A lower bound on the ⁶S° energy of Ti¹⁷⁺, starting from three moments of the distance between electrons

In Ti¹⁷⁺, N = 5 electrons move around a fixed nucleus of charge Z = 22. In atomic units their nonrelativistic Hamiltonian is H = Σ h_i + Σ 1/r_ij, with h = −½∇² − Z/r and the second sum over the 10 pairs. We bound E, the lowest energy with total spin S = 5/2, orbital angular momentum L = 0 and odd parity, in the continuum and not just in a basis set. H conserves those and the z components of S and L, so we fix them all. States and levels of H always mean those of this sector. Working is shown rounded, but the final bounds have been verified in interval arithmetic from the exact integrals. Bounds on E are rounded outwards, and the windows between them come from the printed numbers. Some other working uses unrounded values, so its last digits may not match, and a number printed as zero may only be small.

Shells and pairs
The levels of h are −Z²/2n², which is −242 for the K shell (1s) and −60.5 for the L shell (2s and 2p). Call everything orthogonal to them external, or X. There h ≥ −Z²/18 = −26.89. All the spins are parallel, so the K shell holds at most one electron. The lowest occupation of the shells is KL⁴, with a one-electron energy of −Z² = −484. Its only ⁶S° term comes from the configuration 1s 2s 2p³.

The mean of any function of r₁₂ in a pair state is a combination of the direct and exchange radial integrals F^k and G^k of its k-th Legendre component. For Z = 1 these are:
integral | r₁₂ | 1/r₁₂ | 1/r₁₂²
F⁰(1s,2s) | 1007/162 | 17/81 | 0.09007
G⁰(1s,2s) | −896/19683 | 16/729 | 512/10935
F⁰(1s,2p) | 2549/486 | 59/243 | 0.08833
G¹(1s,2p) | −896/2187 | 112/2187 | 256/3645
F⁰(2s,2p) | 2001/256 | 83/512 | 17/420
G¹(2s,2p) | −837/256 | 45/512 | 3/56
F⁰(2p,2p) | 1815/256 | 93/512 | 11/210
F²(2p,2p) | −165/256 | 45/512 | 2/21

They scale as 1/Z, Z and Z². Here are the pair states at Z = 22, with the mean number of pairs that the ⁶S° term has in each.
pair | number | integrals | ⟨r₁₂⟩ | ⟨1/r₁₂⟩ | ⟨1/r₁₂²⟩
1s2s ³S | 1 | F⁰ − G⁰ | 0.2846 | 4.134 | 20.93
1s2p ³P° | 3 | F⁰ − (1/3)G¹ | 0.2446 | 4.966 | 31.42
2s2p ³P° | 3 | F⁰ − (1/3)G¹ | 0.4048 | 2.922 | 10.95
2p² ³P | 3 | F⁰ − (1/5)F² | 0.3281 | 3.609 | 16.13

The upper bound
Summed over the pairs, the repulsion is 4.134 + 3·4.966 + 3·2.922 + 3·3.609 = 38.63, so the hydrogenic state has the energy −445.37. With Z − q in place of Z in its orbitals, it has −(Z² − q²) + 1.756(Z − q). That is least at q = 0.878, and gives E ≤ −446.14. Hydrogenic orbitals with the separate charges 21.9 for 1s, 21.1 for 2s and 20.3 for 2p, made orthogonal in order of n, give E ≤ −446.64.

A first lower bound
Bazley's inequality says that 1/r₁₂ ≥ Π(Π r₁₂ Π)⁻¹Π for any projector Π on pair states. For each pair we may choose Π according to where the other electrons are, since that commutes with everything that acts on the pair. Take Π to project on the KL or LL pair states, whichever makes the number of K electrons 1, and Π = 0 if neither does. The resulting Hamiltonian conserves the occupation of the shells. With one K electron, each pair within the K and L shells keeps a repulsion of 1/⟨r₁₂⟩. All other pairs keep nothing.

In KL⁴ the repulsion kept is 3.513 + 3·4.088 + 3·2.470 + 3·3.048 = 32.33, which gives an energy of −451.67. In KL³X, the K and L electrons must have spin 2. Of such terms, 1s 2s 2p² ⁵P keeps the least repulsion, 3.513 + 2·4.088 + 2·2.470 + 3.048 = 19.68. In the same way, each other occupation that occurs in the sector has a floor under its energy.
occupation | one-electron energy ≥ | lowest term | repulsion kept | floor
KL³X | −450.39 | 1s 2s 2p² ⁵P | 19.68 | −430.71
KL²X² | −416.78 | 1s 2s 2p ⁴P° | 10.07 | −406.71
L⁴X | −268.89 | – | 0 | −268.89
L³X² | −235.28 | – | 0 | −235.28
Of the remaining occupations that symmetry doesn't rule out, KLX³ has the lowest floor, −379.65.
Every floor is higher, so E ≥ −451.67.

Spending the spare energy
The other occupations have energy to spare, and we can trade it for more repulsion in the lowest one. Write V = 1/r₁₂, W = Π(Π r₁₂ Π)⁻¹Π and Q = 1 − Π. Bazley's inequality loses Δ = ΠVΠ − W. For any operator Y, expanding (1 − r₁₂Y)†V(1 − r₁₂Y) ≥ 0 gives V ≥ Y + Y† − Y†r₁₂Y. With Y = (1 − τ)W + τVΠ, that is V ≥ ΠVΠ − (1 − τ)²Δ + τ(QVΠ + ΠVQ). The last term takes the pair out of Π, and we remove it by completing a square with any κ > 0:
V ≥ ΠVΠ − (1 − τ)²Δ − τ²σ²/κ − κQ, where σ² = ΠV²Π − (ΠVΠ)².
The best τ is Δκ/(Δκ + σ²), which recovers τΔ. In return, a pair that is outside Π now attracts with strength κ. We use this only where the other electrons' shells are those of KL⁴ less a pair in Π, with its own κ and τ for KL and LL pairs, and keep Bazley's inequality elsewhere.

For example, 1s2p ³P° has Δ = 4.966 − 1/0.2446 = 0.878 and σ² = 31.42 − 4.966² = 6.76. For small κ a class of pairs recovers about κΔ²/σ². Q can be divided as well. Let a pair with both electrons external pay κ′ in place of κ. If σ′² is the share of σ² that comes from such states, then σ²/κ becomes (σ² − σ′²)/κ + σ′²/κ′. Finding σ′² takes further exact integrals, beyond the three moments. Summed over the pairs:
pairs | Δ | σ² | σ′² | Δ²/σ²
KL | 3.25 | 24.1 | 6.84 | 0.44
LL | 3.04 | 16.5 | 7.55 | 0.56

Each other occupation pays for every pair whose removal leaves the same shells as removing a pair from KL⁴. Its spare energy, the height of its floor above −451.67, has to cover both that payment and the gain in the bound.
occupation | spare energy | payment
KL³X | 20.96 | κ_KL + 3κ_LL
KL²X² | 44.96 | κ′_LL
L⁴X | 182.8 | 4κ_KL
L³X² | 216.4 | κ′_KL

The occupation with the least to spare for each payment is KL³X. A unit of its spare energy buys at first 0.44 from KL pairs or 0.56/3 = 0.19 from LL pairs, if κ′ = κ. We optimize the prices in several forms, to two digits, and note which occupation has the least left over.
form | κ_KL | κ_LL | κ′_KL | κ′_LL | least left over | gain
all equal | 4.5 | 4.5 | 4.5 | 4.5 | KL³X | 2.61
only KL pairs | 18 | 0 | 18 | 0 | KL³X | 2.31
only LL pairs | 0 | 6.4 | 0 | 6.4 | KL³X | 1.64
κ′ = κ in each class | 9.8 | 2.7 | 9.8 | 2.7 | KL³X | 2.86
all free | 9 | 2.8 | 210 | 41 | KL³X | 3.47

The proof
KL pairs: σ²/κ is 17.3/9 + 6.84/210 = 1.95, so take τ = 0.63 ≈ 3.25/(3.25 + 1.95). The loss is 0.37²·3.25 + 0.63²·1.95 = 1.22.
LL pairs: σ²/κ is 9.00/2.8 + 7.55/41 = 3.40, so take τ = 0.47 ≈ 3.04/(3.04 + 3.40). The loss is 0.53²·3.04 + 0.47²·3.40 = 1.60.
So KL⁴ keeps a repulsion of 38.63 − 2.83 = 35.80, for an energy of −448.20. After paying, the lowest other floors are −430.71 − 9 − 3·2.8 = −448.11 for KL³X, −406.71 − 41 = −447.71 for KL²X² and −235.28 − 210 = −445.28 for L³X².

Result
−448.20 ≤ E ≤ −446.64. The window of 1.56 is 4.0% of the hydrogenic state's repulsion, where Bazley's inequality alone left 5.03.